Which solvable potential comes closest to a sum of two powers?

In the continuum in three dimensions, H = −∇² + V(r) (ħ = 1, mass ½), with V(r) = r⁴ + 15√r. With n radial nodes, bound the levels (n = 0, ℓ = 3), (n = 1, ℓ = 2), (n = 2, ℓ = 1) and (n = 2, ℓ = 3) by pointwise comparison with solvable potentials. Errors, in brackets, are relative to the kinetic energy.

Bounds are rounded outwards (lower ones down, upper ones up). Errors and the gap come from the printed numbers.

Let U be V plus the centrifugal term. If U − W ≥ c everywhere, min–max puts each level above c plus W's level, and U − W ≤ c puts it below. Each c is proved in interval arithmetic, for rounded parameters. Only some of the forms tried are listed. On each side the last is the best, leaving aside any that barely improves on a simpler one. Errors are measured from the middle of the node count's interval.

For n = 0, ℓ = 3, U = r⁴ + 15√r + 12/r², and a validated node count gives 32.188 < E < 32.189, with a kinetic energy near 11.6.
- The pseudoharmonic form, W = s(s − 1)/r² + b²r², has the level b(4n + 2s + 1). With s = 3.97 and b = 2.46: W = 11.7909/r² + 6.0516r² and U − W ≥ 9.832, tightest at r ≈ 0.37 and 1.4. Adding 2.46·8.94 ≈ 21.992 gives E ≥ 31.82 (3.2%).
- The trigonometric Rosen–Morse form, W = s(s − 1)α²/sin²(αr) − bα cot(αr), has the level −b²/(2n + 2s)² + α²(n + s)² inside a wall at π/α. With α = 1.1, s = 4.3 and b = 7.84: W = 17.1699/sin²(1.1r) − 8.624 cot(1.1r) and U − W ≤ 10.805, tightest at r ≈ 0.83 and 1.5. Adding 4.73² − (7.84/8.6)² ≈ 21.542 gives E ≤ 32.35 (1.4%).
The gap is 4.6%. This is how far the two best curves lie from U:
r | 0.71 | 0.98 | 1.3 | 1.6 | 1.9
probability inside r | 2% | 15% | 53% | 85% | 98%
pseudoharmonic, below | 0.426 | 0.345 | 0.023 | 0.285 | 2.088
trigonometric Rosen–Morse, above | 0.051 | 0.029 | 0.038 | 0.041 | 1.479

For n = 1, ℓ = 2, U = r⁴ + 15√r + 6/r², and a validated node count gives 37.681 < E < 37.682, with a kinetic energy near 15.3.
- Pseudoharmonic, with s = 2.98 and b = 2.57: W = 5.9004/r² + 6.6049r² and U − W ≥ 8.614, tightest at r ≈ 0.26 and 1.5. Adding 2.57·10.96 ≈ 28.167 gives E ≥ 36.78 (5.9%).
- Trigonometric Rosen–Morse, with α = 1.1, s = 3.53 and b = 10.5: W = 10.806389/sin²(1.1r) − 11.55 cot(1.1r) and U − W ≤ 14.649, tightest at r ≈ 0.68 and 1.8. Adding 4.983² − (10.5/9.06)² ≈ 23.487 gives E ≤ 38.14 (3.0%).

For n = 2, ℓ = 1, U = r⁴ + 15√r + 2/r², and a validated node count gives 43.32 < E < 43.33, with a kinetic energy near 19.1.
- Oscillator, with s = 2 and b = 3.05: W = 2/r² + 9.3025r² and U − W ≥ 0, tightest at r ≈ 0 and 2.0. Adding 3.05·13 ≈ 39.65 gives E ≥ 39.6 (20%).
- Pseudoharmonic, with s = 1.98 and b = 2.63: W = 1.9404/r² + 6.9169r² and U − W ≥ 7.84, tightest at r ≈ 0.21 and 1.6. Adding 2.63·12.96 ≈ 34.08 gives E ≥ 41.9 (7.5%).
- Trigonometric Rosen–Morse, with α = 1.1, s = 2.75 and b = 12.1: W = 5.823125/sin²(1.1r) − 13.31 cot(1.1r) and U − W ≤ 19.12, tightest at r ≈ 0.53 and 2.0. Adding 5.225² − (12.1/9.5)² ≈ 25.68 gives E ≤ 44.8 (7.7%).

For n = 2, ℓ = 3, U = r⁴ + 15√r + 12/r², and a validated node count gives 55.325 < E < 55.326, with a kinetic energy near 26.3.
- Oscillator, with s = 4 and b = 3.05: W = 12/r² + 9.3025r² and U − W ≥ 0, tightest at r ≈ 0 and 2.0. Adding 3.05·17 ≈ 51.85 gives E ≥ 51.8 (13%).
- Pseudoharmonic, with s = 3.99 and b = 2.79: W = 11.9301/r² + 7.7841r² and U − W ≥ 5.4, tightest at r ≈ 1.8. Adding 2.79·16.98 ≈ 47.37 gives E ≥ 52.7 (10%).
- The Morse form, W = α²b²(e^(−2α(r − s)) − 2e^(−α(r − s))), has the level −α²(b − n − ½)² if b > n + ½, on the whole line, which only lowers it. With α = 0.44, s = 1.23 and b = 32.6: W = 205.750336[e^(−0.88(r − 1.23)) − 2e^(−0.44(r − 1.23))] and U − W ≥ 228.83, tightest at r ≈ 0.70 and 2.1. Adding −(0.44·30.1)² ≈ −175.40 gives E ≥ 53.4 (7.3%).
- Trigonometric Rosen–Morse, with α = 0.97, s = 4.74 and b = 16.5: W = 16.67989884/sin²(0.97r) − 16.005 cot(0.97r) and U − W ≤ 14.95, tightest at r ≈ 0.77 and 2.1. Adding 6.5378² − (16.5/13.48)² ≈ 41.245 gives E ≤ 56.20 (3.3%).

By these comparisons, the step from (n = 0, ℓ = 3) up to (n = 1, ℓ = 2) is between 4.4 and 6.4, which proves their order.